The hyperfine ground state of a copper complex with 6 nuclei

A spin 1/2, S₁, has H = Σ A S₁·I (model values, MHz) with 1 × ⁶³Cu (I = 3/2, A = 60), 4 × ¹H (I = 1/2, A = 2) and 1 × ¹H (I = 1/2, A = −10). Bound the lowest energy E₀.

Bounds are rounded outwards (lower ones down, upper ones up), term by term in the sums for δ. Errors come from the printed bounds.

E₀ is at least the sum of the minima of H's parts, and for spins a ≤ b a dot product lies between −a(b+1) and ab. Nucleus by nucleus, E₀ ≥ −60×(1/2)×(3/2 + 1) − 4×2×(1/2)×(1/2 + 1) − 10×(1/2)×(1/2) = −83.5.

Call the groups' total spins S₂ to S₄. A star of bonds has no sign problem, so by Perron–Frobenius the ground state has each at its largest size, K = 3/2 for S₂, 4×1/2 = 2 for S₃ and 1/2 for S₄. Lieb–Mattis gives its total spin, S = |3/2 + 2 − 1/2 − 1/2| = 5/2. The collinear state gives E₀ ≤ −(1/2)×(60×3/2 + 2×2 + 10×1/2) = −49.5, and group by group E₀ ≥ −60×(1/2)×(3/2 + 1) − 2×(1/2)×(2 + 1) − 10×(1/2)×(1/2) = −80.5.

Slice the couplings into nested layers, each with one coupling to a sum of spins S(…):
  58 S₁·S₂ ≥ −58×(1/2)×(3/2 + 1) = −72.5
  2 S₁·S(2,3) ≥ −2×(1/2)×(7/2 + 1) = −4.5
  −10 S₁·S₄ ≥ −10×(1/2)×(1/2) = −2.5
So E₀ ≥ −79.5.

The negative couplings give at least −2.5, and the positive ones can be treated better. For spin 1/2 and A > 0 the ground state has every group up and the central spin down, mixed with single flip-flops. Its energy is −ΣAK/2 − δ, where the secular equation reads δ = Σ A²K/(2ΣAK + 2δ − A). Here 2ΣAK = 188 and A²K = 60²×3/2 = 5400, 2²×2 = 8. The right side falls with δ, so upper and lower bounds alternate, starting from half the largest A:
  δ ≤ 30 gives δ ≥ 5400/188 + 8/246 ≥ 28.72 + 0.03 = 28.75
  δ ≥ 28.75 gives δ ≤ 5400/185.5 + 8/243.5 ≤ 29.12 + 0.04 = 29.16
  δ ≤ 29.16 gives δ ≥ 5400/186.32 + 8/244.32 ≥ 28.982 + 0.032 = 29.014
  δ ≥ 29.014 gives δ ≤ 5400/186.028 + 8/244.028 ≤ 29.028 + 0.033 = 29.061
So E₀ ≥ −2.5 − (188/4 + 29.061) = −78.561.

From above, couple spins of sizes a and b to c (a ⊗ b → c), step by step. In a coupled state Sᵢ acts as gᵢS(X) (projection theorem), with g = 1 at first. Joining X to Y adds the energy G times the product S(X)·S(Y), where G = Σ A gᵢgⱼ over the bonds between them:
  Align S(1,4) to 1: g = 1/2, inner bonds −10×0.25 = −2.5.
  S(1,4) with S₂, 1 ⊗ 3/2 → 1/2: product (0.75 − 2 − 3.75)/2 = −2.5, G = 60×(1/2) = 30, energy −75; g scales by (2 − 2.5)/0.75 = −2/3 and 5/3.
  S(1,2,4) with S₃, 1/2 ⊗ 2 → 5/2: product (8.75 − 0.75 − 6)/2 = 1, G = 2×(−1/3) = −2/3, energy −2/3.
So E₀ ≤ −2.5 − 75 − 2/3 = −469/6, with S = 5/2.

Diagonalizing 8 states certifies −78.328 ≤ E₀ ≤ −78.327 MHz. Measured from the upper end, and relative to the 28.827 that it gains below the collinear state, the errors are 18% for nuclei, 7.5% for groups, 4.1% for layers, 0.81% for δ and 0.56% for the coupled state. At total Sᶻ = 5/2, ⟨Sᶻ⟩ ≈ −0.210 for S₁, 0.987 for S₂, 1.989 for S₃ and −0.266 for S₄.